An electron around a charged core in a spherical shell: local-energy bounds

In effective atomic units, H = −½∇² + 1/r acts in the 3D continuum region 1 < r < 2, with ψ = 0 on both walls. Bound E, the lowest level with ℓ = 2, from both sides. Levels are counted within that sector.

Bounds, including intermediate ones, are rounded outwards (lower ones down, upper ones up). Gaps and shortfalls come from the printed numbers.

Since 1/r ≥ 0.5, and the lowest level without it is at least 6.321, E ≥ 6.821.

Put r = 1 + x and write the radial function as f(x)/r. On 0 < x < 1,
  Hf = [−(1 + 2x + x²)f″ + (8 + 2x)f]/(2 + 4x + 2x²).
The boundary conditions are f(0) = 0 and f(1) = 0. If f > 0 inside, E lies between the extremes of the local energy e = Hf/f (Barta). For e to stay finite, f needs f″(0) = 0 and f″(1) = 0.

Degree 4 allows:
  f = x(1 − x)(1 + x − x²) = x − 2x³ + x⁴,
  f′ = 1 − 6x² + 4x³,
  f″ = −12x + 12x²,
  (2 + 4x + 2x²)·Hf = 20x + 14x² − 28x³ − 8x⁴ + 2x⁵,
  e = (10 + 17x + 3x² − x³)/(1 + 3x + 2x² − x³ − x⁴).
Expand both polynomials in x^j(1 − x)^(4 − j):
j | numerator | denominator | ratio
0 | 10 | 1 | 10.00
1 | 57 | 7 | 8.14
2 | 114 | 17 | 6.71
3 | 96 | 16 | 6.00
4 | 29 | 4 | 7.25
The denominators are positive, so f has no other zero and e is a weighted mean of the ratios. Rows 3 and 0 prove 6.00 ≤ E ≤ 10.00.

Degree 7 does better:
  f = x(1 − x)(8 + 8x − 10x³ + 2x⁴ + x⁵) = 8x − 8x³ − 10x⁴ + 12x⁵ − x⁶ − x⁷,
  f′ = 8 − 24x² − 40x³ + 60x⁴ − 6x⁵ − 7x⁶,
  f″ = −48x − 120x² + 240x³ − 30x⁴ − 42x⁵,
  (2 + 4x + 2x²)·Hf = 112x + 232x² − 16x³ − 426x⁴ − 62x⁵ + 130x⁶ + 32x⁷ − 2x⁸,
  e = (56 + 172x + 164x² − 49x³ − 80x⁴ − 15x⁵ + x⁶)/(8 + 24x + 24x² − 2x³ − 18x⁴ − 5x⁵ + 4x⁶ + x⁷).
Expand both polynomials in x^j(1 − x)^(7 − j):
j | numerator | denominator | ratio
0 | 56 | 8 | 7.000
1 | 564 | 80 | 7.050
2 | 2372 | 336 | 7.060
3 | 5311 | 758 | 7.007
4 | 6764 | 974 | 6.945
5 | 4847 | 697 | 6.954
6 | 1779 | 252 | 7.060
7 | 249 | 36 | 6.917
Rows 7 and 2, rounded outwards, prove 6.916 ≤ E ≤ 7.060.

The next level in the sector is Δ ≈ 14.9 higher. Polynomials fitted to flatten e about a numerical solution's energy, checked exactly, give:
degree | lower | upper | gap/Δ | seconds
6 | 6.91 | 7.09 | 0.012 | 0.009
8 | 6.9904 | 6.9982 | 5.2e-4 | 0.01
10 | 6.994179 | 6.994258 | 5.3e-6 | 0.02
12 | 6.9942141 | 6.9942219 | 5.2e-7 | 0.02

At E ≈ 6.994 the eigenfunction's series begins x − 0.998x³ − 1.17x⁴ + 1.30x⁵, and f/8 begins x − x³ − 1.25x⁴ + 1.5x⁵. The printed f of degree 7 has ⟨r⟩ ≈ 1.510, against 1.510 for the eigenfunction (both uncertified). Its bounds are 0.0097 Δ apart, while its mean energy is only 9.6e-7 Δ above E (from unrounded values). The comparison bound falls short of the best upper bound by 0.012 Δ (potential's minimum).

Local-energy bounds on the same level with ∂ψ/∂r = −σψ at r = 2:
σ | lower | upper
0 | 2.311 | 2.312
0.5 | 2.904 | 2.905
5 | 5.301 | 5.302
∞ (ψ = 0) | 6.994 | 6.995